Two-mode Dicke model of 20 + 4 qubits

Qubits with Pauli matrices X, Y, Z form groups of N = 20 and 4, and Σₛ sums over group s. They couple to two untruncated modes through q = a + a†, q′ = b + b† and yₛ = ΣₛXᵢ/√Nₛ. In units of a's quantum,
H = a†a + 4b†b + 0.75Σ₁Zᵢ + Σ₂Zᵢ + 0.4qy₁ + 0.5qy₂ − 0.4q′y₁ + 0.5q′y₂.
Enclose the ground energy E over all spin sectors, and ⟨q²⟩.

Bounds and percentage ranges are rounded outwards (lower ends down, upper ends up), and product states' energies are rounded up. Gaps and percentage errors come from the printed numbers.

With |A|² = A†A, a†a = |a − a†|²/4 + q²/4 − 1/2, so the commuting coordinates x = (q, q′, y₁, y₂) have the potential xᵀKx/4, with K = [1, 0, 0.8, 1; 0, 4, −0.8, 1; 0.8, −0.8, 0, 0; 1, 1, 0, 0]. The qubits' splittings are Δ = 1.5, 2. If each group were an oscillator (Holstein–Primakoff), the squared frequencies would be the eigenvalues of diag(1, 4, 1.5, 2)(K + diag(0, 0, 1.5, 2)), so z⁴ − 23.25z³ + 116.45z² − 152.1z + 7.92 = 0 and z ≈ 0.0543, 2.01, 4.30, 16.9. The unrounded roots estimate E as (Σ√z − 8.5)/2 − 19 ≈ −19.3333. A product state with ⟨X⟩ = 0, 0, and each mode in its best Gaussian state, gives E ≤ −19.000. Ritz's method on 18480 permutation-symmetric states about it gives E ≤ −19.298, a gain of C ≈ 0.298.

From below, subtract |A|²/4 for one operator A on each mode and each qubit, as if the ground state were a Gaussian in x.
For a: A = (a − a†) + 0.708q − 0.007q′ + 0.389y₁ + 0.405y₂. Its commutator leaves (0.708 − 1)/2 = −0.146.
For b: A = 2(b − b†) − 0.015q + 1.978q′ − 0.297y₁ + 0.347y₂. Its commutator leaves (3.956 − 4)/2 = −0.022.
For a qubit of group 1: A = −icY + 1.238(X − y₁/√20) + (0.468q − 0.178q′ + 1.135y₁ − 0.02y₂)/√20. Its own X has the weight 1.238 + (1.135 − 1.238)/20 = 1.23285, so c = 1.5/1.23285 ≈ 1.21669 makes the commutator supply 0.75Z. In the sum over the group, Σ(X − y/√N)² = N − y² and its cross terms cancel, so the group costs 20(c² + 1.238²)/4 ≤ 15.065.
For a qubit of group 2: A = −icY + 1.48(X − y₂/√4) + (0.527q + 0.225q′ − 0.022y₁ + 1.379y₂)/√4. Its own X has the weight 1.48 + (1.379 − 1.48)/4 = 1.45475, so c = 2/1.45475 ≈ 1.3748, and the cost is 4(c² + 1.48²)/4 ≤ 4.081.
Let W's rows be the linear forms in x that end each A. What is left of K is
K + diag(0, 0, 1.238², 1.48²) − WᵀW = [0.001758, −0.000645, 0.000547, 0.001092; −0.000645, 0.005158, −0.002831, 0.002634; 0.000547, −0.002831, 0.004405, −0.001448; 0.001092, 0.002634, −0.001448, 0.003925].
That is positive semidefinite, with the nonzero pivots 0.0018, 0.0049, 0.0028, 0.0014, so E ≥ −0.146 − 0.022 − 15.065 − 4.081 = −19.314.

With more digits, and with parts of W left out:
restriction | lower bound | gap/C | time
no x in the modes' A (adiabatic) | −21.501 | 7.4 | 20 ms
W diagonal | −20.780 | 5.0 | 10 ms
no q or q′ in the qubits' A | −19.663 | 1.2 | 10 ms
no y in the modes' A | −19.574 | 0.93 | 10 ms
no restriction | −19.310 | 0.040 | 10 ms
The oscillator estimate is too low by 7.8% to 12% of C.

Re-optimized squares give H + 0.05q² ≥ −19.209 and H − 0.01q² ≥ −19.338. Subtracting E ≤ −19.298 and dividing shows 1.78 ≤ ⟨q²⟩ ≤ 4 in the ground state, where a's vacuum has 1.

With one thing changed, and C taken afresh in each row:
change | product state's ⟨X⟩ | its energy | oscillator estimate | E | gap/C
mode–qubit couplings × 0.25 | 0, 0 | −19.0000000 | −19.0138206 | [−19.0138074, −19.0138011] | 4.6e-4
× 0.5 | 0, 0 | −19.00000 | −19.05786 | [−19.05760, −19.05748] | 0.0021
× 0.75 | 0, 0 | −19.00000 | −19.14335 | [−19.14138, −19.14040] | 0.0070
× 1.5 | 0.8, 0.929 | −23.154 | unstable | [−23.471, −23.241] | 2.6
× 2 | 0.938, 0.98 | −34.741 | unstable | [−34.960, −34.772] | 6.1
each N × 4 | 0, 0 | −76.0000 | −76.3333 | [−76.3256, −76.3200] | 0.018
each N × 20 | 0, 0 | −380.0000 | −380.3333 | [−380.3317, −380.3297] | 0.0061